Lehmann's bounds on four ¹Σ⁺ levels of NLi⁸⁺ at R = 1.25 bohr

Two electrons move in the continuum around fixed nuclei: N and Li are a distance R apart, where R = 1.25. In atomic units Ĥ = h₁ + h₂ + 1/r₁₂, with h = −∇²/2 − 7/r_N − 3/r_Li. Energies omit the nuclear repulsion, 21/1.25 = 16.8. The point group is C∞v, of whose rotations about the z axis only multiples of 45° are used to sort the states. In the sector ¹Σ⁺ (totally symmetric), the levels are E₀ ≤ E₁ ≤ …, with each multiplet counted once. Enclose the lowest few together.

Energy bounds are rounded outwards (lower ones and ρ down, upper ones up), and certified gaps are rounded up. Heights above E₀ and their percentages come from the printed bounds.

The states of h below −3.24 are counted by the eigenvalues above 1 of its Birman–Schwinger kernel. Expanding that in 1300 Sturmians, with a bound on the rest, shows that eigenvalue number 19 is at most 0.972, so there are only 18: 8×σ + 4×π + δ. Gaussian orbitals |i⟩ approximate those, and 3×π + 6×σ + δ more allow for correlation. Bounds on their residuals prove h ≥ Σ eᵢ|i⟩⟨i| − 3.24(1 − P), where P projects on all 32. These are the main ones used below, with their radius about the centre of charge, their mean inverse distance from each kind of centre (which shows where they sit) and their e:

orbital | √⟨r²⟩ | ⟨1/r_N⟩ | ⟨1/r_Li⟩ | e
1σ | 0.446 | 7.00 | 0.80 | −26.929
2σ | 0.825 | 1.18 | 2.50 | −10.680
3σ | 1.06 | 1.81 | 0.60 | −7.901
4σ | 0.88 | 1.54 | 1.94 | −7.818
5σ | 1.6 | 0.77 | 0.89 | −4.862
6σ | 2.0 | 0.85 | 0.42 | −3.930
7σ | 2.0 | 0.67 | 0.87 | −3.741

Without repulsion a configuration has its bare energy, the sum of its e. A state with an electron outside P is only known to lie above −26.929 − 3.24 = −30.169, a ceiling on every bound from these orbitals. Bazley's projection restores part of the repulsion: by Cauchy–Schwarz, 1/r₁₂ is at least the operator that is (Q r₁₂ Q)⁻¹ on a set Q of configurations and 0 elsewhere, so that replacement lowers every level.

Alone in Q, a configuration is lifted by 1/⟨r₁₂⟩, which is less than its true ⟨1/r₁₂⟩, while the others stay at their bare energies. The lowest few are:

sector | configuration | bare | ⟨r₁₂⟩ | bare + 1/⟨r₁₂⟩ | ⟨1/r₁₂⟩
¹Σ⁺ | (1σ)² | −26.929 − 26.929 = −53.858 | 0.3124 | −50.66 | 4.38
¹Σ⁺ | 1σ 2σ | −26.929 − 10.680 = −37.609 | 1.067 | −36.67 | 1.18
¹Σ⁺ | 1σ 3σ | −26.929 − 7.901 = −34.830 | 0.7966 | −33.57 | 1.75
¹Σ⁺ | 1σ 4σ | −26.929 − 7.818 = −34.747 | 0.9813 | −33.73 | 1.54
¹Σ⁺ | 1σ 5σ | −26.929 − 4.862 = −31.791 | 1.630 | −31.18 | 0.764
¹Σ⁺ | 1σ 6σ | −26.929 − 3.930 = −30.859 | 1.699 | −30.27 | 0.835
¹Σ⁺ | 1σ 7σ | −26.929 − 3.741 = −30.670 | 1.998 | −30.17 | 0.662

That projection supplies a ρ ≤ Eₙ. Take the lowest n Ritz functions ψ of K correlated Gaussians, with upper bounds λ and residuals r = (Ĥ − λ)ψ. If their matrix of (Ĥ − x)(Ĥ − ρ) has k negative eigenvalues, then at least k levels lie between x and ρ, so Eₙ₋ₖ > x. That is Lehmann's bound. Even with half its kinetic energy, h is certified to stay above −56. So with T the electrons' kinetic energy and any s > 0, Ĥ + c ≥ (T + s)/2 for c = 112 + s/2. Dividing the product by Ĥ + c gives a weighted bound, in which (ρ + c)μ takes the place of ‖r‖² when x is near λ, for a certified μ ≥ 2⟨r|(T + s)⁻¹|r⟩. For comparison, "one by one" estimates the gap from applying that to single functions from the top down, each taking as its ρ the better of the result for the level above and Bazley's bound on it.

¹Σ⁺ has 14·15/2 (σ⊗σ) + 7·8/2 (π⊗π) + 2·3/2 (δ⊗δ) = 136 configurations. With Q made from the lowest orbitals:

orbitals | size of Q | E₀ ≥ | E₁ ≥ | E₂ ≥ | E₃ ≥ | E₄ ≥
1 | 1 | −50.657 | −37.609 | −34.830 | −34.747 | −31.791
2 | 3 | −50.642 | −36.664 | −34.830 | −34.747 | −31.791
4 | 4 | −50.635 | −36.663 | −34.830 | −34.747 | −31.791
5 | 7 | −50.574 | −36.660 | −34.747 | −33.534 | −31.791
8 | 13 | −50.540 | −36.599 | −33.632 | −33.459 | −31.791
13 | 22 | −50.531 | −36.586 | −33.628 | −33.456 | −31.160
18 | 47 | −50.508 | −36.581 | −33.580 | −33.393 | −31.149
26 | 79 | −50.424 | −36.561 | −33.552 | −33.300 | −31.104
32 | 136 | −49.969 | −36.538 | −33.374 | −33.185 | −31.087

Take n = 4, ρ = −31.09, s = 50 and c = 137. In brackets is each Ritz value's gap to its weighted lower bound, with both rounded outwards:

K | λ₀ | λ₁ | λ₂ | λ₃ | seconds
8 | −48.662 (61.146) | −35.265 (60.940) | −32.165 (33.690) | −31.705 (26.354) | 0.5
16 | −49.424 (9.806) | −36.163 (16.911) | −32.989 (17.590) | −32.725 (13.075) | 1.0
32 | −49.570 (0.315) | −36.427 (2.975) | −33.228 (4.818) | −33.046 (2.653) | 2.1
64 | −49.588 (0.031) | −36.483 (0.229) | −33.273 (0.753) | −33.100 (0.501) | 5.1
128 | −49.5906 (0.0030) | −36.488 (0.022) | −33.278 (0.051) | −33.107 (0.063) | 13
256 | −49.59083 (0.00043) | −36.4884 (0.0026) | −33.2791 (0.0057) | −33.1075 (0.0078) | 43

At K = 256, the certified gaps compare with the estimates from the matrix's diagonal alone:

level | ‖r‖²/(ρ − λ) | unweighted gap | μ(ρ + c)/(ρ − λ) | weighted gap | one by one
E₀ | 20.9/18.50083 ≈ 1.1 | 1.2 | 7.31×10⁻⁵·105.91/18.50083 ≈ 0.00042 | 0.00043 | 0.00056
E₁ | 22.4/5.3984 ≈ 4.1 | 8.3 | 0.000128·105.91/5.3984 ≈ 0.0025 | 0.0026 | 0.0042
E₂ | 20.2/2.1891 ≈ 9.2 | 9.3 | 0.000114·105.91/2.1891 ≈ 0.0055 | 0.0057 | 0.072
E₃ | 23.5/2.0175 ≈ 12 | 7.5 | 0.000148·105.91/2.0175 ≈ 0.0078 | 0.0078 | 0.0078

level | leading configurations (uncertified) | best enclosure | height above E₀
E₀ | (1σ)² over 99% | [−49.59126, −49.59083] | —
E₁ | 1σ 2σ 97% | [−36.4910, −36.4884] | [13.09983, 13.10286] (±0.012%)
E₂ | 1σ 4σ 57%, 1σ 3σ 38% | [−33.2848, −33.2791] | [16.30603, 16.31216] (±0.019%)
E₃ | 1σ 3σ 58%, 1σ 4σ 38% | [−33.1153, −33.1075] | [16.47553, 16.48376] (±0.025%)